A trapped atom with Weyl spin–orbit coupling

A spin-½ particle in three continuum dimensions has H = ½p² + ½r² + 0.25σ·p + ½σ·L, with Pauli matrices σ and ħ = m = 1. Enclose E, the third level of total angular momentum J = 1/2.

Bounds, including intermediate ones, are rounded outwards (lower ones down, upper ones up). Relative gaps come from the printed numbers.

The oscillator states (n, ℓ) in this sector have ℓ = 0 or 1, and energy 2n + ℓ + 3/2. On them σ·L = 0 and −2. The term in σ·p joins (n, 0) to (n, 1), with the squared element 0.0625(n + 3/2), and (n, 1) to (n + 1, 0), with 0.0625(n + 1). The sector is a chain with energies aᵢ and bonds bᵢ from i to i + 1:
i | n, ℓ | aᵢ | bᵢ²
0 | 0, 0 | 1.5 | 0.09375
1 | 0, 1 | 1.5 | 0.0625
2 | 1, 0 | 3.5 | 5/32
3 | 1, 1 | 3.5 | 0.125
4 | 2, 0 | 5.5 | 7/32
5 | 2, 1 | 5.5 | 0.1875
6 | 3, 0 | 7.5 | 9/32
7 | 3, 1 | 7.5 | 0.25

Cutting the chain gives upper bounds. For lower bounds, Cauchy–Schwarz trades each bond b of the tail for shifts −w and −b²/w of its two sites. If the tail then stays above ε, there are at most as many levels below ε as negative pivots dᵢ = aᵢ − ε − bᵢ²/dᵢ₊₁.

Keep 3 sites, with w alternating between 0.46 and 0.064 from b₂ on. Site 3 becomes 3.5 − 0.064 − (5/32)/0.46 ≥ 3.09, and site 4 becomes 5.5 − 0.46 − 0.125/0.064 ≥ 3.08. Every two sites these rise by 1.9 and 1.0. At ε = 3.08:
  d₂ = 0.42 − 0.46 ≈ −0.0400
  d₁ = −1.58 + 0.0625/0.0400 ≈ −0.0175
  d₀ = −1.58 + 0.09375/0.0175 ≈ 3.8
With two negative pivots, E ≥ 3.08. The plain cut at ε = 3.54 has
  d₂ = −0.04
  d₁ = −2.04 + 0.0625/0.0400 ≈ −0.478
  d₀ = −2.04 + 0.09375/0.478 ≈ −1.8
With three negative pivots, E ≤ 3.54.

Keep 6 sites, with w alternating between 0.044 and 0.065 from b₅ on. Site 6 becomes 7.5 − 0.065 − 0.1875/0.044 ≥ 3.173636, and site 7 becomes 7.5 − 0.044 − (9/32)/0.065 ≥ 3.129076. Every two sites these rise by 0.58 and 1.0. At ε = 3.095195:
  d₅ = 2.404805 − 0.044 ≈ 2.360805
  d₄ = 2.404805 − (7/32)/2.360805 ≈ 2.312145928
  d₃ = 0.404805 − 0.125/2.312145928 ≈ 0.3507426683
  d₂ = 0.404805 − (5/32)/0.3507426683 ≈ −0.040678296
  d₁ = −1.595195 + 0.0625/0.040678296 ≈ −0.0587491
  d₀ = −1.595195 + 0.09375/0.0587491 ≈ 0.00057
With two negative pivots, E ≥ 3.095195. The plain cut at ε = 3.095217 has
  d₅ = 2.404783
  d₄ = 2.404783 − (7/32)/2.404783 ≈ 2.313818451
  d₃ = 0.404783 − 0.125/2.313818451 ≈ 0.3507597468
  d₂ = 0.404783 − (5/32)/0.3507597468 ≈ −0.040678606
  d₁ = −1.595217 + 0.0625/0.040678606 ≈ −0.0587828
  d₀ = −1.595217 + 0.09375/0.0587828 ≈ −0.00036
With three negative pivots, E ≤ 3.095217.

In exact arithmetic, with gaps relative to the oscillator energy 1:
sites | first w | lower | upper | relative gap | seconds
3 | 0.46 | 3.08 | 3.54 | 0.46 | 0.03
4 | 0.055 | 3.094 | 3.125 | 0.031 | 0.03
5 | 0.093 | 3.0951 | 3.0964 | 0.0013 | 0.03
6 | 0.044 | 3.095195 | 3.095217 | 2.2e-5 | 0.04
8 | 0.04 | 3.0951956408 | 3.0951956438 | 3.0e-9 | 0.04

The eigenstate's weights on sites 0 to 5 are about 4.2e-4, 0.0114, 0.4294, 0.5455, 0.0127 and 5.0e-4 (uncertified).

The lowest level at four values of J:
J | without σ·p | lower | upper
1/2 | 1.5 | 1.17962 | 1.17963
3/2 | 2 | 1.84432 | 1.84433
5/2 | 2.5 | 2.38107 | 2.38108
7/2 | 3 | 2.89671 | 2.89672
Of these, J = 1/2 is the lowest.